Entropy of a sixteen-vertex model on the square lattice

Each edge of the infinite square lattice is empty (0) or carries a bond (1). A vertex has Boltzmann weight 1 with no bond, one bond or two bonds at a right angle; and is otherwise forbidden. Bound κ = lim Z^(1/N), where Z sums these weights on a rectangle of N vertices, with the outgoing edges free. The entropy per vertex is ln κ.

Bounds are rounded outwards (lower ones down, upper ones up). Gaps and percentages come from the printed numbers.

Let λₙ and μₙ be the growth factors of Z per row on an open strip and on a cylinder, with rows of n vertices. Building Z column by column instead uses a matrix S that is symmetric, because the weights are mirror symmetric. Rayleigh's principle for S, with half of a strip as trial vector, gives κ^(n−m) ≥ λₙ/λₘ for even m < n, and tr Sⁿ gives κⁿ ≤ μₙ for even n (Calkin–Wilf).

Each growth factor is the top eigenvalue of a transfer matrix T, in which a row stands for the n edges that lead to the next. Rows equivalent under spatial symmetry form one class. Entry (i, j) sums the weights of all rows of class j that can follow one of class i. Rows that are forbidden, or that nothing can follow, are left out.

With no vertices a row is one free edge, so λ₀ = 2.
Strip of 1, on 0, 1: T = [3 3; 3 0], so λ₁ = (3 + 3√5)/2 ≈ 4.8541.
Strip of 2, on 00, 01, 11: T = [5 10 5; 5 5 0; 5 0 0] has the characteristic factor x² − 15x + 25, so λ₂ = (15 + 5√5)/2 ≈ 13.090.
Cylinder of 2, joined both ways round, on 00, 01, 11: T = [3 6 3; 3 3 0; 3 0 0] has the characteristic factor x² − 9x + 9, so μ₂ = (9 + 3√5)/2 ≈ 7.8541.
Strip of 3, on 000, 001, 010, 011, 101, 111: T = [8 16 8 16 8 8; 8 8 8 8 0 0; 8 16 0 0 8 0; 8 8 0 0 0 0; 8 0 8 0 0 0; 8 0 0 0 0 0] has the characteristic factor x² − 32x − 64, so λ₃ = 16 + 8√5 ≈ 33.889.
Cylinder of 3, on 000, 001, 011, 111: T = [4 12 12 4; 4 8 4 0; 4 4 0 0; 4 0 0 0] has the characteristic factor x² − 16x − 16, so μ₃ = 8 + 4√5 ≈ 16.944.
Strip of 4, on 0000, 0001, 0010, 0011, 0101, 0110, 0111, 1001, 1011, 1111: T = [13 26 26 26 26 13 26 13 26 13; 13 13 26 13 13 13 13 0 0 0; 13 26 13 13 13 0 0 13 13 0; 13 13 13 13 0 0 0 0 0 0; 13 13 13 0 13 0 0 0 0 0; 13 26 0 0 0 0 0 13 0 0; 13 13 0 0 0 0 0 0 0 0; 13 0 26 0 0 13 0 0 0 0; 13 0 13 0 0 0 0 0 0 0; 13 0 0 0 0 0 0 0 0 0] has the characteristic factor x² − 91x + 169, so λ₄ = (91 + 39√5)/2 ≈ 89.103.
Cylinder of 4, on 0000, 0001, 0011, 0101, 0111, 1111: T = [7 28 28 14 28 7; 7 21 14 7 7 0; 7 14 7 0 0 0; 7 14 0 7 0 0; 7 7 0 0 0 0; 7 0 0 0 0 0] has the characteristic factor x² − 49x + 49, so μ₄ = (49 + 21√5)/2 ≈ 47.979.
Cylinder of 6, on 000000, 000001, 000011, 000101, 000111, 001001, 001011, 001111, 010101, 010111, 011011, 011111, 111111: T = [18 108 108 108 108 54 216 108 36 108 54 108 18; 18 90 72 72 54 36 108 36 18 36 18 18 0; 18 72 54 36 36 18 36 18 0 0 0 0 0; 18 72 36 54 18 18 36 0 18 18 0 0 0; 18 54 36 18 18 0 0 0 0 0 0 0 0; 18 72 36 36 0 36 72 0 0 0 18 0 0; 18 54 18 18 0 18 18 0 0 0 0 0 0; 18 36 18 0 0 0 0 0 0 0 0 0 0; 18 54 0 54 0 0 0 0 18 0 0 0 0; 18 36 0 18 0 0 0 0 0 0 0 0 0; 18 36 0 0 0 18 0 0 0 0 0 0 0; 18 18 0 0 0 0 0 0 0 0 0 0 0; 18 0 0 0 0 0 0 0 0 0 0 0 0] has the characteristic factor x² − 324x + 324, so μ₆ = 162 + 72√5 ≈ 323.00.

Each eigenvalue lies between a Rayleigh quotient and the largest ratio (Tv)ᵢ/vᵢ of a positive vector (Collatz–Wielandt), and what follows uses those enclosures unrounded, or the exact values. The table skips some odd n, takes the best m, and gives the least gap so far in ln κ over the entropy, Δ ≈ 0.962 per vertex.
n | m | κ ≥ | κ ≤ | gap/Δ | time
1 | 0 | 2.4270 | – | – | <0.01 s
2 | 0 | 2.5583 | 2.8026 | 9.5% | <0.01 s
3 | 2 | 2.5888 | – | 8.2% | <0.01 s
4 | 2 | 2.6090 | 2.6319 | 0.91% | <0.01 s
5 | 4 | 2.6137 | – | 0.72% | <0.01 s
6 | 4 | 2.6167 | 2.6194 | 0.11% | <0.01 s
8 | 6 | 2.61784 | 2.61819 | 0.014% | <0.01 s
10 | 8 | 2.618005 | 2.618052 | 0.0019% | <0.01 s
12 | 10 | 2.6180298 | 2.6180361 | 0.00025% | 0.03 s
14 | 12 | 2.61803338 | 2.61803426 | 3.5×10⁻⁵% | 0.1 s
16 | 14 | 2.61803390 | 2.61803403 | 5.2×10⁻⁶% | 0.5 s

Parity matters here: λ₂/λ₁ = 2.697 exceeds κ and μ₃^(1/3) = 2.568 is below κ. In ln κ, the row n = 4 lies 0.36% of Δ below the best lower bound and 0.55% above the best upper one, whereas the naive λ₄^(1/4) = 3.072 lies 17% above the upper.

Altogether 0.962423616 ≤ ln κ ≤ 0.962423666. Averaging each vertex weight independently, like Pauling, gives κ ≈ 4 × 9/16 = 2.2500, whose logarithm lies 16% of Δ below the lower bound.